Ising model on the bcc lattice, with J₁, J₂, J₃, J₄, J₅ and h

The infinite bcc lattice consists of the integer points (x, y, z) with all three coordinates even or all odd, with metric R² = x² + y² + z². Each site has a spin σ = ±1, and H = Σ J σᵢσⱼ − Σ h σᵢ, counting each pair once, with couplings labelled by symmetry class.

class | R² | example | pairs per site
1 | 3 | (0,0,0) to (1,1,1) | 4
2 | 4 | (0,0,0) to (2,0,0) | 3
3 | 8 | (0,0,0) to (2,2,0) | 6
4 | 11 | (0,0,0) to (3,1,1) | 12
5 | 12 | (0,0,0) to (2,2,2) | 4

Bound the ground-state energy per site, E₀, for (J₁, J₂, J₃, J₄, J₅, h) = (−20, −12, 3, 5, 2, 1), (8, 2, 2, 1, −3, 69) and (−8, −7, 4, 2, 8, 59).

With spatial averages M = ⟨σ⟩ and C = ⟨σᵢσⱼ⟩, the energy per site is E = 4J₁C₁ + 3J₂C₂ + 6J₃C₃ + 12J₄C₄ + 4J₅C₅ − hM. An inequality that holds in every state of a small cluster can be averaged over all the cluster's symmetry images. That makes it a linear constraint on these moments in any configuration, periodic or not. Below, a, b, c, … are the values on a cluster's sites, in order, and brackets give the classes of their pairs. Each step adds a constraint that the last optimum violates, and minimizes E again. The steps were picked from a wider search, with the final certificate known.

For (−20, −12, 3, 5, 2, 1), E = −M − 80C₁ − 36C₂ + 18C₃ + 60C₄ + 8C₅. Term by term, E ≥ −203 at the moments (M, C₁, C₂, C₃, C₄, C₅) = (1, 1, 1, −1, −1, −1).
On the pair a (0,0,0), b (3,1,1) [in class 4], L₁ = ⟨(1−a)(1−b)⟩ = 1 − 2M + C₄ ≥ 0. It was −2 at the last optimum; now linear programming gives E ≥ −202 at (0, 1, 1, −1, −1, −1).
On the triangle a (−2,0,0), b (0,0,0), c (1,1,1) [bc in class 1; ab in 2; ac in 4], ⟨(a−b+c)²⟩ = 3 − 2C₁ − 2C₂ + 2C₄ ≥ 1, as the sum is odd, so L₂ = 1 − C₁ − C₂ + C₄ ≥ 0. It was −2; now E ≥ −130 at (0, 1, −1, −1, −1, −1).
On (0,0,0), (2,2,0), (1,1,1) [ac, bc in 1; ab in 3], (a+b−c)² ≥ 1 gives L₃ = 1 − 2C₁ + C₃ ≥ 0. It was −2; now E ≥ −94 at (0, 1, −1, 1, −1, −1).
On (0,0,0), (1,1,1), (2,2,2) [ab, bc in 1; ac in 5], (a−b+c)² ≥ 1 gives L₄ = 1 − 2C₁ + C₅ ≥ 0. It was −2; now E ≥ −86 at (0, 0, 0, −1, −1, −1).
On (0,0,0), (3,1,1), (1,3,1) [bc in 3; ab, ac in 4], (a+b+c)² ≥ 1 gives L₅ = 1 + C₃ + 2C₄ ≥ 0. It was −2; now E ≥ −78 at (0, 1, −1, 1, −1, 1).
On (0,0,0), (2,0,0), (1,1,1) [ac, bc in 1; ab in 2], (a+b−c)² ≥ 1 gives L₆ = 1 − 2C₁ + C₂ ≥ 0. It was −2; now E ≥ −281/4 at (1/4, 1/2, 0, 0, −1/2, 0).
On a (0,0,0), b (1,1,1), c (3,1,1), d (1,3,1), e (0,0,2) [ab, be in 1; ae, bc, bd in 2; cd in 3; ac, ad, ce, de in 4], ⟨(a−b+c+d+e)²⟩ = 5 − 4C₁ − 2C₂ + 2C₃ + 8C₄ ≥ 1, so L₇ = 2 − 2C₁ − C₂ + C₃ + 4C₄ ≥ 0. It was −1; now E ≥ −125/2 at (1/2, 0, 1, −1, 0, −1).
On the centred tetrahedron a (0,0,0), b (2,2,0), c (1,1,1), d (2,0,2), e (0,2,2) [ac, bc, cd, ce in 1; ab, ad, ae, bd, be, de in 3], ⟨(a+b−2c+d+e−1)²⟩ = 9 − 4M − 16C₁ + 12C₃ ≥ 1, so L₈ = 2 − M − 4C₁ + 3C₃ ≥ 0. It was −3/2; now E ≥ −311/5 at (1/5, 3/5, 1/5, 1/5, −1/5, 1/5).
On a (1,1,−1), b (−2,0,0), c (0,0,0), d (0,2,0), e (1,1,1) [ac, ad, ce, de in 1; ae, bc, cd in 2; bd in 3; ab, be in 4], ⟨(a+b−c−d+e)²⟩ = 5 − 8C₁ + 2C₂ − 2C₃ + 4C₄ ≥ 1, so L₉ = 2 − 4C₁ + C₂ − C₃ + 2C₄ ≥ 0. It was −4/5; now E ≥ −62 at (0, 1/2, 1/3, 0, −1/6, 0).
The certificate is E + 62 = (57/2)L₂ + (15/2)L₃ + 8L₄ + (31/4)L₇ + L₈ + (1/4)L₉, in which no term is negative. From above, a search of periodic cells suggests σ = −1 only where x − z ≡ 0, 2 mod 8 (4-site cell). Per cell 4 of 16, 4 of 12, 12 of 24, 28 of 48 and 8 of 16 pairs are antiparallel, which matches the optimum, so E₀ = −62.
Relative to the ordering energy (a uniformly random configuration’s energy minus this one’s), 62, the gap went 227%, 226%, 110%, 52%, 39%, 26%, 13%, 0.81%, 0.32%, 0, and dropping one constraint reopens it to 31% (L₂), 4.8% (L₃), 13% (L₄), 10% (L₇), 0.81% (L₈) or 0.32% (L₉). For general couplings the multipliers are (h − 2J₁ − 6J₂ − 6J₃ − 6J₄ − 4J₅)/2 on L₂, (6J₃ − 2J₁ − 6J₄ − 4J₅ − 5h)/2 on L₃, 4J₅ on L₄, (2J₁ + 2J₂ + 6J₃ + 14J₄ + 4J₅ − h)/4 on L₇, h on L₈ and (2J₂ + 2J₄ + h − 2J₁ − 6J₃ − 4J₅)/4 on L₉. Varying h alone, the proof holds for 0 ≤ h ≤ 4.

For (8, 2, 2, 1, −3, 69), E = −69M + 32C₁ + 6C₂ + 12C₃ + 12C₄ − 12C₅. With L₁ to L₉, E ≥ −119 at (1, −1, −1, −1, 1, 1).
On (0,0,0), (1,1,1) [in class 1], L₁₀ = ⟨(1−a)(1−b)⟩ = 1 − 2M + C₁ ≥ 0. It was −2; now E ≥ −191/3 at (1/3, −1/3, −1, −1, 0, 1).
On (2,0,0), (0,2,0), (0,0,2) [all pairs in class 3], (a+b+c)² ≥ 1 gives L₁₁ = 1 + 3C₃ ≥ 0. It was −2; now E ≥ −179/3 at (1/3, −1/3, −1, −1/3, −1/3, 1).
On (0,0,0), (0,2,0), (3,1,1) [ab in 2; ac, bc in 4], (a+b+c)² ≥ 1 gives L₁₂ = 1 + C₂ + 2C₄ ≥ 0. It was −2/3; now E ≥ −113/2 at (1/2, 0, −1, −1/3, 0, 1).
On (0,0,0), (2,0,0), (0,2,0) [ab, ac in 2; bc in 3], (a+b+c)² ≥ 1 gives L₁₃ = 1 + 2C₂ + C₃ ≥ 0. It was −4/3; now E ≥ −167/3 at (1/3, −1/3, −1/3, −1/3, −1/3, 1).
On the tetrahedron a (3,1,−1), b (0,0,0), c (0,2,0), d (3,1,1) [ad, bc in 2; ab, ac, bd, cd in 4], ⟨(a+b+c+d−1)²⟩ = 5 − 8M + 4C₂ + 8C₄ ≥ 1, so L₁₄ = 1 − 2M + C₂ + 2C₄ ≥ 0. It was −2/3; now E ≥ −54 at (0, −1, −1/3, −1/3, −1/3, 1).
On (−2,0,0), (1,1,1), (0,2,2) [bc in 1; ab in 4; ac in 5], (b+c−a)² ≥ 1 gives L₁₅ = 1 + C₁ − C₄ − C₅ ≥ 0. It was −2/3; now E ≥ −155/3 at (1/3, −1/3, 1/3, −1/3, −1/3, 1).
On (0,0,0), (2,2,0), (0,0,2) [ac in 2; ab in 3; bc in 5], (a+b−c)² ≥ 1 gives L₁₆ = 1 − C₂ + C₃ − C₅ ≥ 0. It was −2/3; now E ≥ −443/9 at (5/9, 1/9, −7/27, −1/3, 5/27, 25/27).
On a (−1,1,−1), b (1,1,−1), c (0,0,0), d (2,0,0), e (0,2,0), f (2,2,0), g (−1,1,1), k (1,1,1), add these lines, whose means follow the arrows:
  −3(a + b + c + d + e + f + g + k) → −24M
  ac + ae + bc + bd + be + bf + cg + ck + dk + eg + ek + fk → 12C₁
  ab + ag + bk + cd + ce + df + ef + gk → 8C₂
  ak + bg + cf + de → 4C₃
  ad + af + dg + fg → 4C₄
Over 2⁸ states the least sum is −8, so L₁₇ = 2 − 6M + 3C₁ + 2C₂ + C₃ + C₄ ≥ 0. It was −5/3; now E ≥ −169/4 at (1/4, −1/2, 1/2, 1/2, −1/2, 1).
The certificate is E + 169/4 = (33/2)L₁₀ + (21/4)L₁₄ + (11/4)L₁₅ + (31/4)L₁₆ + (17/4)L₁₇ + (3/2)(1 − C₅). Take σ = −1 only at (0,0,0), (2,0,0), (0,2,0), with periods (2,2,2), (2,−2,2), (−2,2,2) (8-site cell). Per cell 24 of 32, 6 of 24, 12 of 48, 72 of 96 and 0 of 32 pairs are antiparallel, which matches the optimum, so E₀ = −169/4.
Relative to the ordering energy, 169/4, the gap went 182%, 51%, 41%, 34%, 32%, 28%, 22%, 17%, 0, and dropping one constraint reopens it to 7.7% (L₁₀), 2.5% (L₁₄), 1.3% (L₁₅), 15% (L₁₆) or 17% (L₁₇). The simpler choice of σ = −1 only at (0,0,0), with periods (0,2,0), (2,0,2), (2,0,−2) (4-site cell) has moments (1/2, 0, 1/3, 1/3, 0, 1), so the certificate's nonzero term is L₁₄ = 1/3, and it lies (21/4)·(1/3) = 7/4 above the lower bound.

For (−8, −7, 4, 2, 8, 59), E = −59M − 32C₁ − 21C₂ + 24C₃ + 24C₄ + 32C₅. With L₁ to L₁₇, E ≥ −181/2 at (1/2, 0, 1, −1/3, 0, −1).
On (0,0,0), (2,2,2) [in class 5], L₁₈ = ⟨(1−a)(1−b)⟩ = 1 − 2M + C₅ ≥ 0. It was −1; now E ≥ −188/3 at (1/5, 1/5, 29/45, −1/3, −7/45, −3/5).
On the tetrahedron a (2,0,0), b (0,2,0), c (−1,−1,1), d (1,1,3) [ab in 3; ac, ad, bc, bd in 4; cd in 5], ⟨(a+b+c+d−1)²⟩ = 5 − 8M + 2C₃ + 8C₄ + 2C₅ ≥ 1, so L₁₉ = 2 − 4M + C₃ + 4C₄ + C₅ ≥ 0. It was −16/45; now E ≥ −312/5 at (1/5, 1/5, 11/15, −1/3, −1/15, −3/5).
On a (2,0,0), b (0,2,0), c (1,1,1), d (3,1,1), e (1,3,1), f (0,0,2), g (1,1,3), add:
  2c − (a + b + d + e + f + g) → −4M
  ad + be + fg − 2(ac + bc + cf) → −3C₁
  −2(cd + ce + cg) → −6C₂
  ab + af + bf + de + dg + eg → 6C₃
  ae + ag + bd + bg + df + ef → 6C₄
Over 2⁷ states the least sum is −5, so L₂₀ = 5 − 4M − 3C₁ − 6C₂ + 6C₃ + 6C₄ ≥ 0. It was −16/5; now E ≥ −256/5 at (1/5, 1/5, 1/5, −1/3, −1/15, −3/5).
On a (−1,−1,−1), b (1,1,−1), c (0,0,0), d (2,0,0), e (0,2,0), f (1,−1,1), g (−1,1,1), k (1,1,1), l (0,0,2), m (2,2,2), add:
  3(c + k) − 4(b + d + e + f + g + l) − 5(a + m) → −28M
  4(bd + be + df + eg + fl + gl) − 2ck − 5(bc + cf + cg + dk + ek + kl) − 9(ac + km) → −26C₁
  −3(bk + cd + ce + cl + fk + gk) → −18C₂
  5(ab + af + ag + dm + em + lm) + 4(bf + bg + de + dl + el + fg) → 54C₃
  4(bl + dg + ef) + 3(ad + ae + al + bm + fm + gm) → 30C₄
  2(ak + cm) → 4C₅
Over 2¹⁰ states the least sum is −32, so L₂₁ = 16 − 14M − 13C₁ − 9C₂ + 27C₃ + 15C₄ + 2C₅ ≥ 0. It was −12/5; now E ≥ −2241/44 at (0, 0, 47/132, −10/33, −23/132, −1).
On the tetrahedron a (1,1,−1), b (0,2,0), c (−1,−1,1), d (2,0,2) [ab in 1; ad, bc, cd in 4; ac, bd in 5], ⟨(a+b+c+d−1)²⟩ = 5 − 8M + 2C₁ + 6C₄ + 4C₅ ≥ 1, so L₂₂ = 2 − 4M + C₁ + 3C₄ + 2C₅ ≥ 0. It was −23/44; now E ≥ −356/7 at (23/91, 23/91, 27/91, −43/273, −23/273, −45/91).
The certificate is E + 356/7 = (143/14)L₄ + (291/14)L₁₈ + (3/7)L₁₉ + (23/7)L₂₀ + (1/7)L₂₁ + (1/7)L₂₂. Take σ = −1 only where 5x − z ≡ 0, 2, 6, 20 mod 24 (12-site cell). Per cell 16 of 48, 12 of 36, 40 of 72, 72 of 144 and 32 of 48 pairs are antiparallel, and the moments are (1/3, 1/3, 1/3, −1/9, 0, −1/3), so −356/7 ≤ E₀ ≤ −152/3. The gap, (3/7)·(2/9) + (1/7)·(1/3) + (1/7)·(1/3) = 4/21, comes from L₁₉ = 2/9, L₂₁ = 1/3 and L₂₂ = 1/3. The search did not close it.
Relative to the ordering energy, 152/3, the gap went 79%, 24%, 23%, 1.1%, 0.52%, 0.38%, and dropping one constraint widens it to 18% (L₄), 40% (L₁₈), 0.59% (L₁₉), 13% (L₂₀), 1.1% (L₂₁) or 0.52% (L₂₂). The simpler choice of σ = −1 only where z ≡ 0, 1 mod 5 (5-site cell) has moments (1/5, 1/5, 7/15, −1/15, −1/15, −3/5), so the certificate's nonzero terms are L₁₉ = 4/15 and L₂₁ = 12/5, and it lies (3/7)·(4/15) + (1/7)·(12/5) = 16/35 above the lower bound.

The searches whose results were kept took 2 s.